The lowest [3,1]S level of four electrons on a many-valley donor of charge 4, by projecting the repulsion

In an isotropic effective-mass model, four electrons with spin and valley labels are bound to a fixed charge Z = 4. In the continuum and in effective hartree, H = Σᵢ(pᵢ²/2 − 4/rᵢ) + Σᵢ<ⱼ 1/rᵢⱼ. The sector [3,1]S has an orbital function of Young symmetry [3,1] (three electrons can share an orbital, but not four), L = 0 and even parity, with multiplets at E₁ ≤ E₂ ≤ …. Enclose E₁.

Bounds and ranges are rounded outwards (lower ends down, upper ends up), with the blocks' levels rounded down. The shares kept and each step's gap come from the printed numbers.

Without repulsion the orbitals lie at −8/n², and [3,1]S begins with 1s³2s at −26; 1s³3s at −24.889. So E₁ ≥ −26. As Z → ∞ the lowest level becomes 1s³2s. The hydrogenic Slater integrals of 1s³2s, in units of Z, are F⁰ = 5/8 for 1s²; F⁰ = 17/81, G⁰ = 16/729 for 1s2s.

For a projector P on pair functions, Cauchy–Schwarz gives 1/r₁₂ ≥ P(P r₁₂ P)⁻¹P (Bazley). With a single function this replaces ⟨1/r₁₂⟩ by 1/⟨r₁₂⟩. At Z = 4 the six pairs of 1s³2s [3,1]S are:
pair | number | ⟨1/r₁₂⟩ | ⟨r₁₂⟩ | share kept
1s² [2]S | 3 | F⁰ = 2.500 | 0.5469 | 73%
1s2s [1,1]S | 2 | F⁰ − G⁰ = 0.7517 | 1.565 | 85%
1s2s [2]S | 1 | F⁰ + G⁰ = 0.9273 | 1.543 | 70%
Summed over pairs, that keeps 7.41 of a repulsion of 9.93.

Let P cover all pairs from 1s–2s, so that an electron outside this set feels no repulsion. Lower all omitted orbitals of each l to the first of them, written for instance ≥3s (Fox). This comparison Hamiltonian splits into blocks. The inner block, with all four in the set, has three states, starting at −18.446. The others have infinitely degenerate levels. Here are the lowest few, one for each symmetry of the core, which is named by its largest component:
1s³ [3]S + ≥3s: −18.406 − 8/9 ≥ −19.295
1s² [2]S + ≥2p, ≥2p: −14.123 − 8/4 − 8/4 ≥ −18.123
The first undercuts −18.446, so E₁ ≥ −19.295.

Next we add hydrogenic shells or compact orbitals r^(l+j) exp(−8r), j = 0, 1, …, whose one-electron levels are also replaced by lower bounds. Compact (1,1) means one s and one p in all. At each step E₁ lies above the lesser of the two block columns, and below full CI in the same orbitals, all verified in interval arithmetic. Gaps are relative to 8.486, the best CI energy's rise above −26, and times leave out the integrals and the other moves.
step | added | states | inner block's lowest level | lowest other block | CI | gap | seconds | other moves tried, and their gaps
1 | 1s–2s | 3 | −18.446 | [3]S + ≥3s at −19.295 | −16.456 | 33% | 0.1 | –
2 | 3s–4s | 45 | −18.612 | [3]S + ≥5s at −18.690 | −17.238 | 17% | 0.04 | compact (1,1): 24%
3 | compact (1,1) | 130 | −18.006 | [3]S + ≥5s at −18.085 | −17.355 | 8.6% | 0.07 | 5s: 16%
4 | compact (2,2,1) | 438 | −17.742 | [3]S + ≥5s at −17.823 | −17.467 | 4.2% | 0.3 | 5s: 7.6%
5 | compact (3,3,2,1) | 1628 | −17.649 | [3]S + ≥5s at −17.735 | −17.501 | 2.8% | 0.9 | 5s: 3.2%
6 | 5s, 2p | 2906 | −17.635 | [3]S + ≥6s at −17.636 | −17.504 | 1.6% | 1.2 | compact (5,4,3,2): 2.3%
7 | compact (5,4,3,2) | 8998 | −17.603 | [3]S + ≥6s at −17.606 | −17.512 | 1.1% | 2.3 | 6s: 1.5%
8 | compact (7,6,5,4,3) | 57386 | −17.575 | [3]S + ≥6s at −17.579 | −17.514 | 0.77% | 15 | 6s: 1.1%
Step 2 moves the limiting block's ≥3s to ≥5s, worth 8(1/9 − 1/25) = 0.569, and the bound, now set by [3]S + ≥5s, gains 0.605. Step 6 moves the limiting block's ≥5s to ≥6s, worth 8(1/25 − 1/36) = 0.0978, and the bound, now set by [3]S + ≥6s, gains 0.099. The block [3]S + ≥6s still limits the last step. Further shells weren't added, within the limits set on the ladder. Thus −17.579 ≤ E₁ ≤ −17.514, from step 8.

These diagnostics are uncertified, and use unrounded values. The last CI state's repulsion of 6.96 comes mainly from the pair symmetries below. The fourth column is the share that the projection misses in each step's own CI state, or a dash if that has no such pairs. The last is how far the lowest inner level, whichever state that then is, falls if this symmetry's repulsion is dropped.
symmetry | pairs | repulsion | missed at steps 1–8 | fall
[2]S | 3.99 | 6.25 | 22%, 18%, 5.2%, 2.5%, 1.7%, 1.7%, 1.3%, 0.90% | 7.12
[1,1]S | 1.99 | 0.685 | 15%, 1.7%, 1.6%, 1.6%, 1.4%, 0.41%, 0.28%, 0.15% | 0.968
[2]P° | 0.01 | 0.0150 | –, –, 18%, 6.6%, 3.4%, 3.2%, 2.5%, 1.5% | 0.0198
In all 0.058 is missed, 98% of it in [2]S pairs, against a last gap of 0.065 that includes a drop of 0.004 to the block [3]S + ≥6s. Traces aside, the CI state (in brackets, the inner block's) has 3.992 (3.993) s and 0.007 (0.007) p electrons, and in unscreened orbitals it includes 54% (54%) 1s³3s, 32% (32%) 1s³2s, 5.2% (5.0%) 1s²2s3s and 4.0% (4.0%) 1s³4s.

The [3,1]S continuum starts at the lowest [3]S level of three electrons, which a separate calculation puts in [−17.300, −17.299]. So E₁ is bound by 0.214 to 0.280. With the inner block's next level in place of its lowest, the best step gives only E₂ ≥ −17.579, which proves no gap above E₁.

Beyond first order, Δ = E₁ + (13/8)Z² − 2.48268Z lies in [−1.510, −1.444]. Projection and CI at other charges give:
Z = 6 (1s–3s + 25 compact): E₁ in [−45.153, −45.026], Δ in [−1.550, −1.422]
Z = 10 (1s–3s + 25 compact): E₁ in [−139.328, −139.080], Δ in [−1.655, −1.406]